A vacancy with 12 nuclei, in a field

An electron spin 1/2 has H = 800 Sᶻ + Σ A S·I (model values, MHz) with 3 × ¹¹B (I = 3/2, A = 30), 3 × ¹¹B (I = 3/2, A = 6) and 6 × ¹⁴N (I = 1, A = 5). Bound the lowest energy E at M = Sᶻ + Σ Iᶻ = −13/2, 1/2 and 15/2.

Bounds are rounded outwards (lower ones down, upper ones up), and the pieces' minima and the coefficients in Hψ/ψ are rounded down. Gains and percentages come from the printed bounds.

A star of bonds has no sign problem, so by Perron–Frobenius each group's total spin K is maximal in the lowest state, K = (9/2, 9/2, 6). Give each a piece A S·K + βSᶻ − μm, with m = Sᶻ + Kᶻ. These sum to H − μM if Σβ = 800 + 2μ, and then E ≥ μM + the sum of their minima. Their lower Breit–Rabi levels are −A/4 − μm − ½√(A²(K+½)² + 2Aβm + β²), or AK/2 ± β/2 − μm in the stretched states m = ±(K+½). With μ = 0, β = (578, 116, 106) gives E ≥ −359.390 − 72.077 − 68.560 = −500.027 at every M.

Barta's bound is E ≥ min Hψ/ψ for any ψ > 0, with the off-diagonal elements made negative. View a group as 2K qubits with n up, and take ψ = Π zⁿ. To the diagonal energy, flip-flops add −Σ|A|z(2K − n)/2 with the electron up, and −Σ|A|n/(2z) with it down.

M = −13/2. The basis state Sᶻ = −1/2, Kᶻ = (9/2, −9/2, −6) gives E ≤ −(800 + 30×9/2 − 6×9/2 − 5×6)/2 = −439. With μ = −13 the minima are:
  A = 30, β = 727.76, at m = 4: −7.5 + 52 − ½√(150² + 174662.4 + 727.76²) ≥ −381.762
  A = 6, β = 22.1, at m = −5 (stretched): 13.5 − 11.05 − 65 ≥ −62.550
  A = 5, β = 24.14, at m = −11/2: −1.25 − 71.5 − ½√(32.5² − 1327.7 + 24.14²) ≥ −81.572
So E ≥ −381.762 − 62.550 − 81.572 + 84.5 = −441.384. With z = (5.77, 0.206, 0.166), Hψ/ψ is at least:
  electron up, Σn = 8: −485.492 + 101.55n₁ + 3.618n₂ + 2.915n₃, least at (0, 0, 8): −462.172
  electron down, Σn = 9: −304 − 17.6n₁ − 17.564n₂ − 17.561n₃, least at (9, 0, 0): −462.4
So E ≥ −462.4 by Barta. Diagonalizing 100 states certifies [−441.38159, −441.38158], with ⟨Kᶻ⟩ ≈ (4.49, −4.50, −6.00).

M = 1/2. The basis state Sᶻ = −1/2, Kᶻ = (9/2, 5/2, −6) gives E ≤ −(800 + 30×9/2 + 6×5/2 − 5×6)/2 = −460. With μ = −2.92 the minima are:
  A = 30, β = 443.16, at m = 4: −7.5 + 11.68 − ½√(150² + 106358.4 + 443.16²) ≥ −280.974
  A = 6, β = 188, at m = 0: −1.5 − ½√(30² + 188²) ≥ −96.690
  A = 5, β = 163, at m = −9/2: −1.25 − 13.14 − ½√(32.5² − 7335 + 163²) ≥ −85.612
So E ≥ −280.974 − 96.690 − 85.612 − 1.46 = −464.736. With z = (5.38, 5.82, 2.46), Hψ/ψ is at least:
  electron up, Σn = 15: −653.24 + 95.7n₁ + 20.46n₂ + 8.65n₃, least at (0, 3, 12): −488.06
  electron down, Σn = 16: −304 − 17.789n₁ − 3.516n₂ − 3.517n₃, least at (9, 0, 7): −488.72
So E ≥ −488.72 by Barta. Diagonalizing 175 states certifies [−462.558, −462.557], with ⟨Kᶻ⟩ ≈ (4.49, 2.32, −5.81).

M = 15/2. The basis state Sᶻ = −1/2, Kᶻ = (9/2, 9/2, −1) gives E ≤ −(800 + 30×9/2 + 6×9/2 − 5×1)/2 = −478.5. With μ = −2.53 the minima are:
  A = 30, β = 464, at m = 4: −7.5 + 10.12 − ½√(150² + 111360 + 464²) ≥ −292.828
  A = 6, β = 122, at m = 4: −1.5 + 10.12 − ½√(30² + 5856 + 122²) ≥ −64.933
  A = 5, β = 208.94, at m = −1/2: −1.25 − 1.265 − ½√(32.5² − 1044.7 + 208.94²) ≥ −106.999
So E ≥ −292.828 − 64.933 − 106.999 − 18.975 = −483.735. With z = (7.28, 40.4, 48.7), Hψ/ψ is at least:
  electron up, Σn = 22: −3230.6 + 124.2n₁ + 124.2n₂ + 124.25n₃, least at (9, 9, 4): −498
  electron down, Σn = 23: −304 − 17.061n₁ − 3.075n₂ − 2.552n₃, least at (9, 9, 5): −497.984
So E ≥ −498 by Barta. Diagonalizing 81 states certifies [−481.1258, −481.1257], with ⟨Kᶻ⟩ ≈ (4.49, 4.31, −0.80).

Each bound's distance from the upper end of E's enclosure, relative to that end's gain below the basis state. The last two bounds optimize a log ψ that is quadratic in the n's:
M | gain | pieces | Barta | quadratic, lower | quadratic, upper
−13/2 | 2.38158 | 0.10% | 883% | −441.38172 (<0.01%) | −441.38157 (<0.01%)
1/2 | 2.557 | 85% | 1023% | −463.87 (51%) | −462.544 (0.51%)
15/2 | 2.6257 | 99.4% | 643% | −482.38 (48%) | −481.1209 (0.18%)